Does a stack of four dielectric layers reflect at every angle up to 90°?

An infinite stack of period 1 has thicknesses d = 0.3, 0.1, 0.3 and 0.3 and permittivities ε = 12.5, 4, 2.5 and 16. Let ν be the period over the vacuum wavelength, and λ = (2πν)². Light that has angle θ in vacuum obeys −(p u′)′ = λ w u, with p = 1 and w = ε − sin²θ for TE waves, or p = 1/ε and w = 1 − sin²θ/ε for TM waves. The first gap runs from ν₁ to ν₂. Is any frequency in it for both polarizations and all θ ≤ 90°?

Bounds are rounded outwards (lower ones down, upper ones up). Percentages come from the printed numbers.

As θ grows w falls, so by min–max every edge rises, and only ν₂ at 0° and ν₁ at 90° matter. At 0° the two polarizations have the same bands, so start there with TE. The edges are the two lowest antiperiodic eigenvalues λⱼ = 1/xⱼ, and by Hadamard's theorem the period's transfer matrix has (2 + tr T)/4 = Π(1 − λxⱼ). A layer with r = d/p, m = wd and φ² = λrm multiplies (u, pu′) by [[cos φ, r sin φ/φ], [−λm sin φ/φ, cos φ]]. The running product T is a power series with exact rational coefficients, shown here cut short and rounded:

through layer | r | m | T₁₁ | T₁₂ | T₂₁ | T₂₂
1 | 0.3 | 3.75 | 1 − 0.5625λ + 0.052734λ² | 0.3 − 0.05625λ | −3.75λ + 0.703125λ² | 1 − 0.5625λ + 0.052734λ²
2 | 0.1 | 0.4 | 1 − 0.9575λ + 0.13686λ² | 0.4 − 0.11917λ | −4.15λ + 1.0058λ² | 1 − 0.7025λ + 0.087351λ²
3 | 0.3 | 0.75 | 1 − 2.315λ + 0.59512λ² | 0.7 − 0.38617λ | −4.9λ + 2.2189λ² | 1 − 1.115λ + 0.26912λ²
4 | 0.3 | 4.8 | 1 − 4.505λ + 3.3668λ² | 1 − 1.2967λ | −9.7λ + 18.011λ² | 1 − 5.195λ + 3.8183λ²

The full, unrounded product has
(2 + tr T)/4 ≈ 1 − 2.425 λ + 1.796277 λ² − 0.5201153 λ³ + 0.08011317 λ⁴ − 0.007662416 λ⁵ + …

The xⱼ are the Green's operator's eigenvalues, all positive, and Newton's identities give its traces sₙ = Σ xⱼⁿ:
s₁ = Σr Σm/4 = 1×9.7/4 = 2.425
s₂ ≈ 2.425 s₁ − 1.796277 × 2 ≈ 2.288071
s₃ ≈ 2.425 s₂ − 1.796277 s₁ + 0.5201153 × 3 ≈ 2.752946
s₄ ≈ 2.425 s₃ − 1.796277 s₂ + 0.5201153 s₁ − 0.08011317 × 4 ≈ 3.506712
s₅ ≈ 2.425 s₄ − 1.796277 s₃ + 0.5201153 s₂ − 0.08011317 s₁ + 0.007662416 × 5 ≈ 4.592821

Since x₁ ≤ s₁, ν₁ ≥ 0.102 (Lyapunov, Krein). The ratio sₙ/sₙ₋₁ bounds x₁ from below, being a weighted mean of the xⱼ. Likewise the roots of (s₃ − xs₂)(s₅ − xs₄) = (s₄ − xs₃)² are Ritz values, and bound x₁ and x₂ from below. From these s₂ to s₅, x² − 1.92161x + 0.779419 ≈ 0, so x₁ ≥ 1.3399 and x₂ ≥ 0.581. Each leaves less of s₅ for the other: x₁⁵ + x₂⁵ ≤ s₅, with x₂ ≤ x₁, gives x₁ ≤ 1.3526 and x₂ ≤ 0.772. The exact traces confirm all four. Without rounding, in terms of ν = 1/(2π√x), and ending at other traces, against a true gap of about 0.057612 (uncertified, from the roots of 2 + tr T):

last trace | ν₁ | ν₂ | share of the gap proved
1 | ≥ 0.102 | ≥ 0.144 | none
2 | [0.129, 0.164] | ≥ 0.153 | none
3 | [0.134, 0.146] | ≥ 0.158 | 20.8%
4 | [0.1360, 0.1401] | [0.165, 0.326] | 43.2%
5 | [0.13685, 0.13750] | [0.181, 0.209] | 75.5%
6 | [0.137035, 0.137090] | [0.1915, 0.1966] | 94.4%
7 | [0.1370529, 0.1370571] | [0.19415, 0.19495] | 99.1%
8 | [0.1370542, 0.1370546] | [0.19458, 0.19472] | 99.8%
9 | [0.1370543, 0.1370544] | [0.194654, 0.194674] | 99.98%

For TM at 90°:

through layer | r | m | T₁₁ | T₁₂ | T₂₁ | T₂₂
1 | 3.75 | 0.276 | 1 − 0.5175λ + 0.044634λ² | 3.75 − 0.646875λ | −0.276λ + 0.04761λ² | 1 − 0.5175λ + 0.044634λ²
2 | 0.4 | 0.075 | 1 − 0.6429λ + 0.072030λ² | 4.15 − 0.912125λ | −0.351λ + 0.0909375λ² | 1 − 0.81375λ + 0.10236λ²
3 | 0.75 | 0.18 | 1 − 0.97365λ + 0.19031λ² | 4.9 − 1.8194λ | −0.531λ + 0.234402λ² | 1 − 1.6283λ + 0.33903λ²
4 | 4.8 | 0.28125 | 1 − 4.1975λ + 2.6221λ² | 9.7 − 14.023λ | −0.81225λ + 0.92995λ² | 1 − 3.6814λ + 2.3358λ²

The full, unrounded product has
(2 + tr T)/4 ≈ 1 − 1.96970625 λ + 1.2394769 λ² − 0.30788978 λ³ + 0.040768426 λ⁴ − 0.0033527371 λ⁵ + …

s₁ = Σr Σm/4 = 9.7×0.81225/4 = 1.96970625
s₂ ≈ 1.96970625 s₁ − 1.2394769 × 2 ≈ 1.4007889
s₃ ≈ 1.96970625 s₂ − 1.2394769 s₁ + 0.30788978 × 3 ≈ 1.2414066
s₄ ≈ 1.96970625 s₃ − 1.2394769 s₂ + 0.30788978 s₁ − 0.040768426 × 4 ≈ 1.1523396
s₅ ≈ 1.96970625 s₄ − 1.2394769 s₃ + 0.30788978 s₂ − 0.040768426 s₁ + 0.0033527371 × 5 ≈ 1.0988262

From these s₂ to s₅, x² − 1.487144x + 0.4953000 ≈ 0, so x₁ ≥ 0.98357 and x₂ ≥ 0.503. Then x₁ ≤ 1.01299 and x₂ ≤ 0.709. The exact traces confirm all four. Without rounding, in terms of ν = 1/(2π√x), and ending at other traces, against a true gap of about 0.043712:

last trace | ν₁ | ν₂ | share of the gap proved
1 | ≥ 0.113 | ≥ 0.160 | none
2 | [0.146, 0.189] | ≥ 0.173 | none
3 | [0.153, 0.170] | ≥ 0.176 | 13.7%
4 | [0.1563, 0.1644] | [0.179, 0.397] | 33.4%
5 | [0.1581, 0.1605] | [0.189, 0.225] | 65.2%
6 | [0.15889, 0.15917] | [0.1992, 0.2055] | 91.6%
7 | [0.158990, 0.159015] | [0.20215, 0.20309] | 98.7%
8 | [0.1589987, 0.1590010] | [0.20263, 0.20277] | 99.8%
9 | [0.1589995, 0.1589998] | [0.202700, 0.202720] | 99.97%

So ν₁ at 90° lies in [0.1589995, 0.1589998] for TM, and nine traces likewise put it in [0.14247, 0.14248] for TE, against [0.194654, 0.194674] for ν₂ at 0°. Hence 0.1589998 < ν < 0.194654 is in the gap throughout, which is 62% of the gap proved at 0°.